Weighted cluster bounds for the ionic Hubbard model on the square lattice of plaquettes at n = 7/4

Spin-½ electrons move on an infinite two-dimensional lattice with sites A, B, C and D in each cell. Each cell's bonds, with the far end's cell offset in brackets, are of two types:
  α (in plaquettes): A–B, A–C, B–D, C–D, with t = 1
  β (between plaquettes): B–A(1,0), D–C(1,0), C–A(0,1), D–B(0,1), with t = 0.7
Each site has four bonds.

  H = −Σ_bonds t T_ij + Σ_sites [U d_i + ε n_i],

with T_ij = Σ_σ (c†_iσ c_jσ + h.c.), n_i = n_i↑ + n_i↓ and d_i = n_i↑ n_i↓. Here U = 6; ε = −0.5 on A and D; ε = 0.5 on B and C. There are n = 7/4 electrons per site, or 7 per cell, and e is the ground-state energy per site. How well do clusters of 2 to 8 sites, and stars, bound e from below?

Bounds are rounded outwards (lower ones down, upper ones up), and levels are rounded down unless marked “about”; a tiny safety margin can shift even round values. Unless stated otherwise, gaps and percentages come from the printed numbers.

Single bonds. Sharing each site's terms equally among its bonds writes H − μ Σ n_i, with μ = 9, as a sum of two-site operators h.
  α, 4 per cell (1 = A, 2 = B): h = −T_12 + 1.5(d_1 + d_2) − 2.375 n_1 − 2.125 n_2. Its covalent and two ionic singlets form [[−4.5, −√2, −√2], [−√2, −3.25, 0], [−√2, 0, −2.75]]. With N = 0 to 4 electrons the lowest levels are 0, −2.25 − 0.125√65 ≥ −3.2578, −5.8931, −5.25 − 0.125√65 ≥ −6.2578 and −6.
  β, 4 per cell (1 = B, 2 = A): h = −0.7 T_12 + 1.5(d_1 + d_2) − 2.125 n_1 − 2.375 n_2. Its covalent and two ionic singlets form [[−4.5, −0.7√2, −0.7√2], [−0.7√2, −2.75, 0], [−0.7√2, 0, −3.25]]. The levels are 0, −2.25 − 0.025√809 ≥ −2.9611, −5.3454, −5.25 − 0.025√809 ≥ −5.9611 and −6.
A cell has ⟨Σ n_i⟩ = 7, so e ≥ [4 × (−6.2578) + 4 × (−6) + 9 × 7]/4 = 3.4922.

Stars. Give each site its own terms, with μ = 7.5, and half of each of its bonds. Its neighbours then enter through a single orbital 2, with hopping ½√(Σt²).
  A and D: Σt² = 2 × 1² + 2 × 0.7², so h = −√0.745 T_12 + 6 d_1 − 8 n_1, with lowest levels 0, −8.0921, −10.6047, −9 − 0.05√698 ≥ −10.3210 and −10 for N = 0 to 4.
  B and C: Σt² = 2 × 1² + 2 × 0.7², so h = −√0.745 T_12 + 6 d_1 − 7 n_1, with lowest levels 0, −7.1049, −8.8736, −7.5 − 0.05√398 ≥ −8.4975 and −8 for N = 0 to 4.
So e ≥ [2 × (−10.6047) + 2 × (−8.8736) + 7.5 × 7]/4 ≥ 3.3858.

Upper bounds come from trial states. Uncorrelated sites, filled at random so as to minimize just the on-site terms, have energy 4.375. A Hartree–Fock state in a doubled cell (local spins up to 0.10, hardly any net spin) gives e ≤ 3.8783. Separate strips holding 7/8 of the bonds, in matrix-product states of bond dimension 120, give e ≤ 3.8697. A gap is the distance from a lower bound to 3.8697, relative to the energy 4.375 − 3.8697 = 0.5053 gained over the uncorrelated sites.

Anderson's clusters. Averaging a ground state over the lattice's symmetries keeps its energy and gives equivalent terms equal means. The equivalent sites are A ~ D and B ~ C. So if a cluster operator h has the same total coefficient, for each type of term, as one cell of H − μ Σ n_i, then 4e − 7μ = ⟨h⟩, which is at least the lowest level λ of h over all sectors of particle number and Sᶻ. Each bound has its own best μ, and a cluster's means refer to a mixture of the lowest states of h with the right density. The table gives the lower bound on e when each total is shared equally, and when the shares are optimized. Sites are named by position, so B10 is site B of cell (1,0).
row | sites | shape | bonds | largest sector | equal weights | optimized | gap | seconds
(a) | B00 D00 A10 | path | 1α 1β | 9 | 3.6278 | 3.6408 | 45% | <0.1
(b) | B00 D00 A10 C10 | 4-ring | 2α 2β | 36 | 3.6408 | 3.6408 | 45% | <0.1
(c) | A00 B00 D00 A10 | star | 2α 1β | 36 | 3.6292 | 3.6408 | 45% | <0.1
(d) | A00 B00 C00 D00 A01 | 4-ring, one dangling site | 4α 1β | 100 | 3.5662 | 3.6688 | 40% | 0.1
(e) | B00 C00 D00 B01 C10 | star | 2α 2β | 100 | 3.6712 | 3.6812 | 37% | 0.1
(f) | A00 B00 C00 D00 A01 B01 | two 4-rings | 5α 2β | 400 | 3.6452 | 3.6864 | 36% | 0.3
(g) | A00 B00 C00 D00 B01 C10 | 4-ring, two dangling sites | 4α 2β | 400 | 3.6332 | 3.6893 | 36% | 0.3
(h) | A00 B00 C00 D00 A01 B01 C01 | two 4-rings, one dangling site | 6α 2β | 1225 | 3.5925 | 3.6897 | 36% | 1
(i) | A00 B00 C00 D00 A01 B01 C10 | two 4-rings, one dangling site | 5α 3β | 1225 | 3.6305 | 3.6921 | 35% | 1
(j) | A00 B00 C00 D00 A01 B01 C01 D01 | three 4-rings | 8α 2β | 4900 | 3.5520 | 3.6907 | 35% | 8
With equal weights (d), (f), (g), (h), (i) and (j) each lose to some smaller cluster. Optimized, (e) with 5 sites beats every equal-weight row. At equal size, optimized (e) beats (d) and (g) beats (f) despite having fewer bonds.

Number the sites as listed, from 1. Row (a) has bonds α 12, β 13. Its optimized weights, at μ = 9.44, round to
  h = −4 T_12 − 2.8 T_13 + 5.65 d_2 + 6.35 d_3 + 12 d_1 − 10.29 n_2 − 9.59 n_3 − 17.88 n_1.
With 0, 1, 2, … electrons the lowest levels are about 0.00, −20.23, −34.93, −44.00, −49.65, −51.515, −51.520. The proved minimum gives e ≥ [−51.5201 + 9.44 × 7]/4 ≥ 3.6399. A separate certificate, not shown, has less rounded coefficients, and its own minimum over all particle numbers gives 3.6408.

Row (f) has bonds α 12 13 24 34 56, β 35 46. Its optimized weights, at μ = 8.87, round to
  h = −0.38 T_12 − 0.74 T_13 − 1.06 T_24 − 1.36 T_34 − 0.46 T_56 − 1.17 T_35 − 1.63 T_46 + 2.15 d_1 + 7.26 d_4 + 2.59 d_5 + 2.75 d_2 + 5.92 d_3 + 3.33 d_6 − 3.19 n_1 − 11.35 n_4 − 4.2 n_5 − 3.7 n_2 − 8.24 n_3 − 4.8 n_6.
The levels are about 0.00, −12.33, −21.75, −27.93, −32.90, −36.92, −40.41, −42.92, −45.12, −46.31, −47.346, −47.343, −46.96. The proved minimum gives e ≥ [−47.3458 + 8.87 × 7]/4 ≥ 3.6860. A separate certificate with less rounded coefficients gives 3.6864.

Row (g) has bonds α 12 13 24 34, β 45 46. Its optimized weights, at μ = 8.88, round to
  h = −1.01(T_12 + T_13)/2 − 2.99(T_24 + T_34)/2 − 2.8(T_45 + T_46)/2 + 1.61 d_1 + 10.39 d_4 + 7.28(d_2 + d_3)/2 + 4.72(d_5 + d_6)/2 − 2.57 n_1 − 16.19 n_4 − 10.1(n_2 + n_3)/2 − 6.66(n_5 + n_6)/2.
The levels are about 0.00, −16.86, −25.89, −30.75, −35.12, −38.35, −41.33, −43.59, −45.46, −46.56, −47.402, −47.403, −47.04. The proved minimum gives e ≥ [−47.4030 + 8.88 × 7]/4 ≥ 3.6892. A separate certificate with less rounded coefficients gives 3.6893.

Row (i) has bonds α 12 13 24 34 56, β 35 46 47. In its certificate, at μ = 8.94, h is the sum over rows of the coefficient times the average of the operators.
operators | equal share | mean at equal shares (uncertified) | optimized coefficient, rounded
T_ij on α bonds, total −4:
  T_12 | 1/5 | 0.35 | −0.3
  T_13 | 1/5 | 0.45 | −0.53
  T_24 | 1/5 | 0.59 | −1.22
  T_34 | 1/5 | 0.75 | −1.64
  T_56 | 1/5 | 0.43 | −0.31
T_ij on β bonds, total −2.8:
  T_35 | 1/3 | 0.51 | −0.53
  T_46 | 1/3 | 0.65 | −1.22
  T_47 | 1/3 | 0.46 | −1.05
d_i on A and D, total 12:
  d_1 | 1/3 | 0.88 | 1.29
  d_4 | 1/3 | 0.65 | 9.42
  d_5 | 1/3 | 0.84 | 1.29
d_i on B and C, total 12:
  d_2 | 1/4 | 0.75 | 2.68
  d_3 | 1/4 | 0.59 | 4.85
  d_6 | 1/4 | 0.70 | 2.69
  d_7 | 1/4 | 0.85 | 1.78
n_i on A and D, total −18.88:
  n_1 | 1/3 | 1.87 | −2.13
  n_4 | 1/3 | 1.64 | −14.62
  n_5 | 1/3 | 1.84 | −2.13
n_i on B and C, total −16.88:
  n_2 | 1/4 | 1.75 | −3.78
  n_3 | 1/4 | 1.57 | −6.79
  n_6 | 1/4 | 1.69 | −3.78
  n_7 | 1/4 | 1.85 | −2.53
The levels are about 0.00, −15.28, −24.23, −29.57, −33.29, −36.49, −39.36, −41.62, −43.58, −45.20, −46.27, −47.08, −47.812, −47.809, −47.52. The proved minimum gives e ≥ [−47.8119 + 8.94 × 7]/4 ≥ 3.6920. A separate certificate with less rounded coefficients gives 3.6921. Equal weights let ⟨T_34⟩ exceed ⟨T_12⟩ by 0.40, and the optimum brings both to about 0.48.

Reweighting (i) gains 0.0616, or 26% of its gap at equal weights. By the unrounded bounds of separate runs, reweighting only n_i gives 93% of that gain, only d_i gives 89% and only T_ij gives 80%. Reweighting all but n_i gives 90%, all but d_i gives 93% and all but T_ij gives 97%.

The gap 0.1776 of (i) splits among the terms of H by the difference of their uncertified means:
term | coefficient per site | mean in the bound | in the best trial state | part of the gap
T_ij on α bonds | −1 | 0.4808 | 0.4450 | 0.036
T_ij on β bonds | −0.7 | 0.4808 | 0.2588 | 0.155
d_i on A and D | 3 | 0.7889 | 0.8002 | 0.034
d_i on B and C | 3 | 0.7201 | 0.7063 | −0.041
n_i on A and D | −0.25 | 1.7851 | 1.7975 | −0.003
n_i on B and C | 0.25 | 1.7149 | 1.7025 | −0.003

Result: 3.6921 ≤ e ≤ 3.8697, a gap of 35%. The lower bound comes from the separate certificate for row (i). The best mean-field energy found, 3.8783, is too high by 0.0086 to 0.1862.